Ground state of 6 logarithmic charges on the interval (−1, 2) beside 3 fixed charges

6 classical unit charges move on the interval (−1, 2), with the pair energy −ln|x − x′|. Each also has the energy U(x) = −(1/2) ln|x + 1| − 5 ln|x| − (1/2) ln|x − 2|, from a charge 1/2 fixed at −1, a charge 5 fixed at 0 and a charge 1/2 fixed at 2. Find the lowest energy E₀, and how many charges lie on each side of 0.

Bounds, including the cost of any other n, are rounded outwards (lower ones down, upper ones up). Gaps come from the printed bounds.

With the order fixed, and the number n of charges left of 0, every term is convex, so the energy lies above its tangent plane and a stationary point is that sector's minimum. Following Stieltjes, let y = Π(x − x_i). The force on x_i from the other mobile charges is y″/(2y′), and must equal U′ = −(1/2)/(x + 1) − 5/x − (1/2)/(x − 2). So (x³ − x² − 2x)y″ + (12x² − 11x − 20)y′ vanishes at all 6 zeros of y, and is a multiple of y. The leading power fixes the factor as 102x + λ, with λ still free.

Moving 102xy to the left leaves a tridiagonal eigenvalue problem for λ:
1 ↦ −102x
x ↦ −90x² − 11x − 20
x² ↦ −76x³ − 24x² − 44x
x³ ↦ −60x⁴ − 39x³ − 72x²
x⁴ ↦ −42x⁵ − 56x⁴ − 104x³
x⁵ ↦ −22x⁶ − 75x⁵ − 140x⁴
x⁶ ↦ −96x⁶ − 180x⁵
The leading minors of λ minus this matrix, by the three-term recursion, are
λ
λ² + 11λ − 2040
λ³ + 35λ² − 5736λ − 48960
λ⁴ + 74λ³ − 9843λ² − 332856λ + 9253440
λ⁵ + 130λ⁴ − 11939λ³ − 1102464λ² + 26406144λ + 823703040
λ⁶ + 205λ⁵ − 8069λ⁴ − 2433009λ³ + 1598184λ² + 4761357120λ + 7367500800
λ⁷ + 301λ⁶ + 7651λ⁵ − 3722433λ⁴ − 184692240λ³ + 9280540224λ² + 359889454080λ − 2554583961600

The last has 7 real roots. Each gives a y with a different n, as isolating its zeros in interval arithmetic shows, so every sector is covered. Σx and E use the unrounded zeros.
λ | Σx | zeros | n | E, at least
−190.656 | −4.303 | −0.986, −0.927, −0.826, −0.689, −0.527, −0.347 | 6 | 35.0950
−136.396 | −1.836 | −0.983, −0.912, −0.789, −0.623, −0.423, 1.894 | 5 | 17.5815
−85.961 | 0.456 | −0.979, −0.89, −0.735, −0.522, 1.647, 1.935 | 4 | 5.3121
−38.729 | 2.603 | −0.972, −0.855, −0.645, 1.375, 1.748, 1.952 | 3 | −2.2301
6.235 | 4.647 | −0.961, −0.79, 1.118, 1.518, 1.8, 1.962 | 2 | −5.298249
50.157 | 6.643 | −0.934, 0.892, 1.283, 1.601, 1.834, 1.968 | 1 | −3.9175
94.349 | 8.652 | 0.708, 1.067, 1.389, 1.658, 1.857, 1.972 | 0 | 2.1953
Each sector attains its E, so −5.298249 ≤ E₀ ≤ −5.298248, with n = 2. Any other n costs at least 1.3 more. For n = 2, y ≈ x⁶ − 4.647x⁵ + 4.703x⁴ + 5.965x³ − 9.986x² − 1.418x + 4.547.

Cluster bounds, for comparison. Averaging over all subsets of m charges, E is 30/(m(m − 1)) times the mean energy of a subset in the weaker field tU, with t = (m − 1)/5. The same equation gives a subset's minimum. The last column is the gap per pair, relative to the unit coupling.
m | t | best positions | minimum | factor | lower bound | gap
2 | 1/5 | −0.932, 1.891 | −1.32775 | 15 | −19.917 | 97%
3 | 2/5 | −0.933, 1.348, 1.936 | −2.55275 | 5 | −12.764 | 50%
4 | 3/5 | −0.934, 1.105, 1.65, 1.954 | −3.44378 | 5/2 | −8.610 | 22%
5 | 4/5 | −0.962, −0.761, 1.269, 1.711, 1.953 | −4.05364 | 3/2 | −6.081 | 5.2%